Relaxation rate of a birth–death process with division

A count n = 0, 1, 2, … rises by one at rate b(n) = 4 + n (inflow + division) and falls by one at rate d(n) = 2 min(n, 6) + 4 max(n − 6, 0) (service + impatience). Bound the generator's gap Δ, with no cut-off on n.

Bounds are rounded outwards (lower ones down, upper ones up), and the constant B in Hardy's inequality is rounded up. Percentages come from the printed bounds.

For any observable f, the differences f(n+1) − f(n) decay under a tridiagonal matrix whose row n is −d(n), a(n) = b(n) + d(n+1), −b(n+1). Constants drop out, so its lowest level is Δ. A positive trial vector with successive ratios v(n) gives Chen's Barta-type bound Δ ≥ inf κ(n), κ = a(n) − d(n)/v(n−1) − b(n+1)v(n).
With v = 1, κ = 3 for n ≥ 6, and runs 1, 1, 1, 1, 1, 1, …. Its least value is at n = 0, so Δ ≥ 1.

From π(n+1)/π(n) = b(n)/d(n+1), the equilibrium π runs 0.067, 0.134, 0.167, 0.167, 0.147, 0.117, 0.088, 0.055, 0.030, 0.015, 0.0070, 0.0031, …, with median 3. Hardy's inequality gives Δ ≥ 1/(4B), where B is the largest product of a tail's probability and the resistance Σ1/(πb) between it and the median. From the unrounded π, the largest on each side are 0.2010 × 2.488 for n ≤ 1 and 0.3176 × 1.706 for n ≥ 5. So Δ ≥ 1/(4 × 0.542) ≥ 0.461.

To force κ ≥ x, take p(n) = b(n+1)v(n) from the pivots p(n) = a(n) − x − b(n)d(n)/p(n−1):
n | b | d | a | p at x = 1.33, rounded down | at 1.34, up
0 | 4 | 0 | 6 | 4.67 | 4.66
1 | 5 | 2 | 9 | 5.528 | 5.515
2 | 6 | 4 | 12 | 6.328 | 6.309
3 | 7 | 6 | 15 | 7.032 | 7.003
4 | 8 | 8 | 18 | 7.568 | 7.522
5 | 9 | 10 | 21 | 7.777 | 7.696
6 | 10 | 12 | 26 | 9.239 | 9.068
7 | 11 | 16 | 31 | 10.62 | 10.26
8 | 12 | 20 | 36 | 12.07 | 11.27
9 | 13 | 24 | 41 | 13.82 | 11.98
10 | 14 | 28 | 46 | 16.3 | 11.94
11 | 15 | 32 | 51 | – | 9.459
12 | 16 | 36 | 56 | – | −6.234
As p(10) ≥ b(11), continue with v = 1. Then κ(11 + j) − 1.33 ≥ 1.67 ≥ 0, so Δ ≥ 1.33. The pivot −6.234 shows that a finite block has a level at or below 1.34, so Δ ≤ 1.34.

The same two tests, with x optimized:
pivots kept | tail v | Δ ≥ | Δ ≤ | width over the best upper bound | seconds
3 | 1 | 0.999 | 3.01 | 151% | 0.03
5 | 1 | 0.999 | 2.01 | 76% | 0.03
8 | 1 | 1.291 | 1.46 | 13% | 0.03
11 | 1 | 1.3337 | 1.350 | 1.2% | 0.03
14 | 1 | 1.33599 | 1.3372 | 0.091% | 0.03
16 | 1 | 1.33609 | 1.33627 | 0.013% | 0.03
19 | 1 | 1.33610 | 1.33612 | 0.0015% | 0.03

So 1.33610 ≤ Δ ≤ 1.33612, a width of 0.0015% of the upper bound. Hardy reaches 35% of that bound, and v = 1 reaches 75%. The test function n has ⟨b⟩/Var n ≈ 7.56/5.31, about 1.07 times that bound (uncertified).